Sturmian bounds for H₁₀⁹⁺ as a 5-pointed star

Nuclei 1–5 (charge 1) are at height z = 0, 1.275 from the z axis, at azimuths 0°, 72°, …, 288°; nuclei 6–10 (charge 1) are at height z = 0, 2.025 from the z axis, at azimuths 36°, 108°, …, 324°. They are held fixed. An electron in ℝ³, at distances r₁, …, r₁₀ from them, has H = −½Δ − 1/r₁ − … − 1/r₁₀ in atomic units. We enclose its ground energy E.

Bounds are rounded outwards (lower ones down, upper ones up), and the ratios Mv/v up for E's lower bound and down for its upper one. Gaps and percentages of −E come from the printed bounds.

The point group D₅h makes the sites within {1–5} and {6–10} equivalent. The table gives the distances Rᵢⱼ, the potential of the other charges Zⱼ, and ⟨H⟩ (rounded up) in each nucleus's own 1s orbital. Distances, overlaps and matrices are shown rounded, but used unrounded.
site | to 1–5 | to 6–10 | Σ Zⱼ/Rᵢⱼ | 1s energy
1 | 1.50 (×2), 2.43 (×2) | 1.24 (×2), 2.71 (×2), 3.3 | 4.81 | −4.80
6 | 1.24 (×2), 2.71 (×2), 3.3 | 2.38 (×2), 3.85 (×2) | 4.01 | −4.16
Site 1 gives E ≤ −4.80, and merging all 10 units of charge gives E ≥ −50.

In the inner product of −½Δ + k²/2, k/rᵢ = Σₙ Pᵢₙ/n, where Pᵢₙ projects on the n² Sturmians of shell n about site i (hydrogen orbitals, all with exponent k). So H ≥ −k²/2 exactly when K = Σ ZᵢPᵢₙ/n is at most k (Birman–Schwinger). Past shell N, replacing 1/n by 1/(N+1) raises K and gives a lower bound on E, while replacing it by 0 gives an upper bound. As Σₙ Pᵢₙ = 1, either leaves a finite matrix.

For N = 1, K ≤ 5 + ½Σ ZᵢPᵢ₁, and that sum's nonzero eigenvalues are those of Mᵢⱼ = S(Rᵢⱼ)Zⱼ, with the overlap S(R) = (1+kR)e^(−kR). For a positive v, the top one lies between the least and greatest (Mv)ᵢ/vᵢ (Collatz–Wielandt). At k = 5.6, S(1.24) = 0.0075, S(1.50) = 0.0021 and the rest are under 0.0005. With v = 1 the greatest ratio is 1.020. So K ≤ 5 + 1.020/2 ≤ 5.6, and E ≥ −15.68.
For the upper bound, K ≥ Σ ZᵢPᵢ₁. At k = 1.95, S(1.24) = 0.303, S(1.50) = 0.211, S(2.38) = 0.054, S(2.43) = 0.051, S(2.71) = 0.032, S(3.3) = 0.012 and S(3.85) = 0.0047. Here are M, with its columns summed over equivalent sites, and a v:
M | 1–5 | 6–10 | v | Mv/v
1 | 1.523 | 0.681 | 3 | 1.977
6 | 0.681 | 1.118 | 2 | 2.140
So K reaches 1.977 ≥ 1.95, and E ≤ −1.90125.

For N = 2, K ≤ 10/3 + Σ Zᵢ(2Pᵢ₁/3 + Pᵢ₂/6). The ground state is positive, hence symmetric, which leaves 6 functions: the 1s, the 2s and the 2p that points away from the centroid, each summed over equivalent sites and divided by the root of their number. With w = kR, overlaps along a bond are e^(−w) times −2w²/3 (1s, 2s), 1+w−2w²/3+w³/3 (2s, 2s), 2w(1+w)/3 (1s, facing 2p), w(1+w−w²)/3 (2s, facing 2p), 1+w−w³/3 (parallel 2pσ) and 1+w+w²/3 (2pπ). At k = 4.1, let G be the Gram matrix, and d be 4.1 − 10/3 divided by 2Zᵢ/3 or Zᵢ/6. Then G ≤ diag(d) proves K ≤ k.
G | 1s on 1–5 | 2s on 1–5 | 2p on 1–5 | 1s on 6–10 | 2s on 6–10 | 2p on 6–10 | d
1s on 1–5 | 1.032 | −0.114 | −0.080 | 0.075 | −0.214 | −0.204 | 1.15
2s on 1–5 | −0.114 | 1.281 | 0.185 | −0.214 | 0.414 | 0.341 | 4.6
2p on 1–5 | −0.080 | 0.185 | 1.187 | 0.072 | −0.111 | 0.005 | 4.6
1s on 6–10 | 0.075 | −0.214 | 0.072 | 1.001 | −0.007 | −0.005 | 1.15
2s on 6–10 | −0.214 | 0.414 | −0.111 | −0.007 | 1.030 | 0.019 | 4.6
2p on 6–10 | −0.204 | 0.341 | 0.005 | −0.005 | 0.019 | 1.015 | 4.6
diag(d) − G has the positive pivots 0.118, 3.21, 3.34, 0.0762, 2.55 and 2.33, so E ≥ −8.405.

More shells, with k tuned, give these bounds in interval arithmetic. Only functions invariant under D₅h are needed, as the ground state is positive.
N | functions | tail 10/(N+1) | lower | upper | gap/(−E) | time
1 | 2 | 5 | −15.2 | −1.9 | 237% | 10 ms
2 | 6 | 10/3 | −8.36 | −3.04 | 95% | 10 ms
3 | 14 | 5/2 | −6.42 | −4.04 | 42% | 20 ms
4 | 26 | 2 | −5.86 | −4.81 | 19% | 20 ms
6 | 68 | 10/7 | −5.66 | −5.48 | 3.2% | 20 ms
8 | 140 | 10/9 | −5.631 | −5.595 | 0.64% | 40 ms
12 | 406 | 10/13 | −5.6227 | −5.6144 | 0.15% | 0.2 s
16 | 888 | 10/17 | −5.6210 | −5.6174 | 0.064% | 0.8 s
20 | 1650 | 10/21 | −5.6205 | −5.6185 | 0.036% | 4.0 s
From N = 12 to 20 the gap falls like N^−2.8. The upper bound passes site 1's −4.80 by N = 4. An uncertified Ritz calculation in 466 Gaussians gives −5.6197.

A cut only misprices the weight beyond it. Here, uncertified, are the N = 20 trial state's weights ⟨Pᵢₙ⟩ in percent, the Gaussians' ⟨1/rᵢ⟩ = −∂E/∂Zᵢ, and the same derivative of the N = 2 lower bound.
site | n=1 | 2 | 3 | 4 | 5 | 6 | n>6 | ⟨1/rᵢ⟩ | at N=2
1 | 12.0 | 20.7 | 24.9 | 21.6 | 13.1 | 5.0 | 2.7 | 0.770 | 1.58
6 | 2.6 | 9.2 | 19.2 | 23.4 | 19.7 | 13.9 | 12.0 | 0.526 | 1.43
So ⟨−½Δ⟩ ≈ −5.620 + 5×0.770 + 5×0.526 ≈ 0.86. Cutting only some sites from 16 shells to 2 drops the lower bound from −5.621 to −6.780 for {6–10} (21% of −E) and −6.282 for {1–5} (12%).

Taking one nucleus away, with the others fixed, releases its repulsion less the rise in E:
removed | N | new E | repulsion lost | net energy released
1 | 10 | [−5.025, −5.009] | [4.8083, 4.8084] | [4.196, 4.215]
6 | 10 | [−5.171, −5.158] | [4.0086, 4.0087] | [3.546, 3.562]
Losing nucleus 1 provably releases most among these.